Free energy of the Ising antiferromagnet in a field on the square lattice with axial second neighbours

The infinite square lattice with axial second neighbours has a site at each integer (x,y). Bonds join sites that differ by (1,0), (0,1) or (2,0). Each site has a spin + or −, and δᵢⱼ is 1 for equal spins and 0 otherwise, while uᵢ is 1 for + and 0 for −. The Boltzmann weight has a factor (3/4)^δᵢⱼ for each bond and 4^uᵢ for each site. Up to a shift of the energy's zero, that is H = −ΣJσᵢσⱼ − hΣσᵢ with βJ = −0.144 and βh = 0.693. Z sums these weights on a box of N sites with free boundaries. Bound p = lim (ln Z)/N, which is −βf per site.

Bounds are rounded outwards (lower ones down, upper ones up). Gaps and percentages come from the printed numbers.

Give the states +, − independent probabilities (13/19, 6/19) on every site. By Gibbs–Bogoliubov, p is at least any state's entropy plus its mean log weight, here 0.62365 + 1.70360 ln(3/4) + (13/19) ln 4, so p ≥ 1.0820.

Order the sites by y, then x, and write the weight as a product of one factor W per site, which depends on that site and on a few earlier ones, its shield. Summing over the last site turns its W into a number R(shield), and so on backwards, so each site multiplies Z by between min R and max R. Moving a positive factor from some sites in one W to their translates in another leaves p unchanged, and can make R more even. Site 0 is the origin, and its shield is the first k of 1, 2, … = (−1,0), (−2,0), (0,−1), (2,−1), (1,−1), (3,−1), (4,−1), (5,−1), (−3,0), (6,−1), (−4,0), (7,−1).

With nothing moved, only the sites that interact with site 0 matter.
W = (3/4)^(δ₀₁ + δ₀₂ + δ₀₃) · 4^u₀, so R(+++) = 27/16 + 1 = 43/16, R(++−) = R(+−+) = R(−++) = 9/4 + 3/4 = 3, R(+−−) = R(−+−) = R(−−+) = 3 + 9/16 = 57/16, R(−−−) = 4 + 27/64 = 283/64.
Hence 43/16 ≤ e^p ≤ 283/64, and 0.988 ≤ p ≤ 1.487.

At k = 3, move factors from 1,2 to 0,1; 1 to 0; 2 to 0 and 3 to 0.
W = (3/4)^(δ₀₁ + δ₀₂ + δ₀₃) · 4^u₀ · (20/19)^(δ₀₁ − δ₁₂) · (9/10)^(u₀ − u₁) · (7/8)^(u₀ − u₂) · (22/25)^(u₀ − u₃), so R(+++) = 1.6875 + 1.3709 ≈ 3.058, R(++−) = 2.885, R(+−+) = 3.019, R(+−−) = 3.057, R(−++) = 3.050, R(−+−) = 3.053, R(−−+) = 2.2444 + 0.6392 ≈ 2.884, R(−−−) = 3.055.
Hence, rounding outwards, 2.883 ≤ e^p ≤ 3.059, and 1.058 ≤ p ≤ 1.119.

At k = 4, move factors from 1,2 to 0,1; 2,3 to 0,4; 1 to 0; 2 to 0 and 3 to 0.
W = (3/4)^(δ₀₁ + δ₀₂ + δ₀₃) · 4^u₀ · (35/34)^(δ₀₁ − δ₁₂) · (32/31)^(δ₀₄ − δ₂₃) · (8/9)^(u₀ − u₁) · (22/25)^(u₀ − u₂) · (7/8)^(u₀ − u₃), so R(++++) = 3.062, R(+++−) = 3.054, R(++−+) = 2.964, R(++−−) = 1.969 + 0.961 = 2.930, R(+−++) = 2.104 + 0.964 = 3.068, R(+−+−) = 3.034, R(+−−+) = 2.991, R(+−−−) = 2.936, R(−+++) = 2.971, R(−++−) = 2.940, R(−+−+) = 3.067, R(−+−−) = 3.013, R(−−++) = 2.996, R(−−+−) = 2.943, R(−−−+) = 3.068, R(−−−−) = 2.998.
Hence, rounding outwards, 2.930 ≤ e^p ≤ 3.069, and 1.075 ≤ p ≤ 1.122.

Next, arbitrary moved factors are optimized for each side separately, the lower one by a local search. The upper bound is then the Markov entropy decomposition, which replaces the entropy per site by that of a site given its shield. Gaps are relative to Δ = p − 0.9548, the gain over uniformly random states, which is 0.149 at the midpoint of the best bounds.
k | shield states | p ≥ | p ≤ | gap/Δ | time
3 | 8 | 1.090 | 1.118 | 19% | 0.2 s
4 | 16 | 1.095 | 1.115 | 13% | 0.2 s
5 | 32 | 1.1009 | 1.1062 | 3.6% | 0.2 s
6 | 64 | 1.1026 | 1.1049 | 1.5% | 0.2 s
8 | 256 | 1.10366 | 1.10425 | 0.40% | 0.4 s
10 | 1,024 | 1.10379 | 1.10410 | 0.21% | 1 s
12 | 4,096 | 1.103878 | 1.103972 | 0.063% | 28 s

Adding (1,−1) at k = 5 divides the gap by 3.8, while adding (2,−1) at k = 4 removes 29% of it. The Bethe approximation, 1.1052, lies 0.82% of Δ above the best upper bound. At k = 8, the upper bound is 1.487 with nothing moved, 1.1482 with one-site factors, 1.10495 with pairs, 1.10426 with triples and 1.10425 with four-site factors, as with all factors.

The local distribution that attains the k = 12 upper bound has, uncertified, ⟨δᵢⱼ⟩ = 0.509 and ⟨uᵢ⟩ = 0.672, against 0.568 and 0.684 in the product state. With the weight 4^(uᵢ) changed to w^(uᵢ), w = 200/51 gives p ≤ 1.090684 and w = 102/25 gives p ≤ 1.117307. As p is convex in ln w, with slope ⟨uᵢ⟩, chords to p ≥ 1.103878 prove 0.666 ≤ ⟨uᵢ⟩ ≤ 0.679, averaged over sites.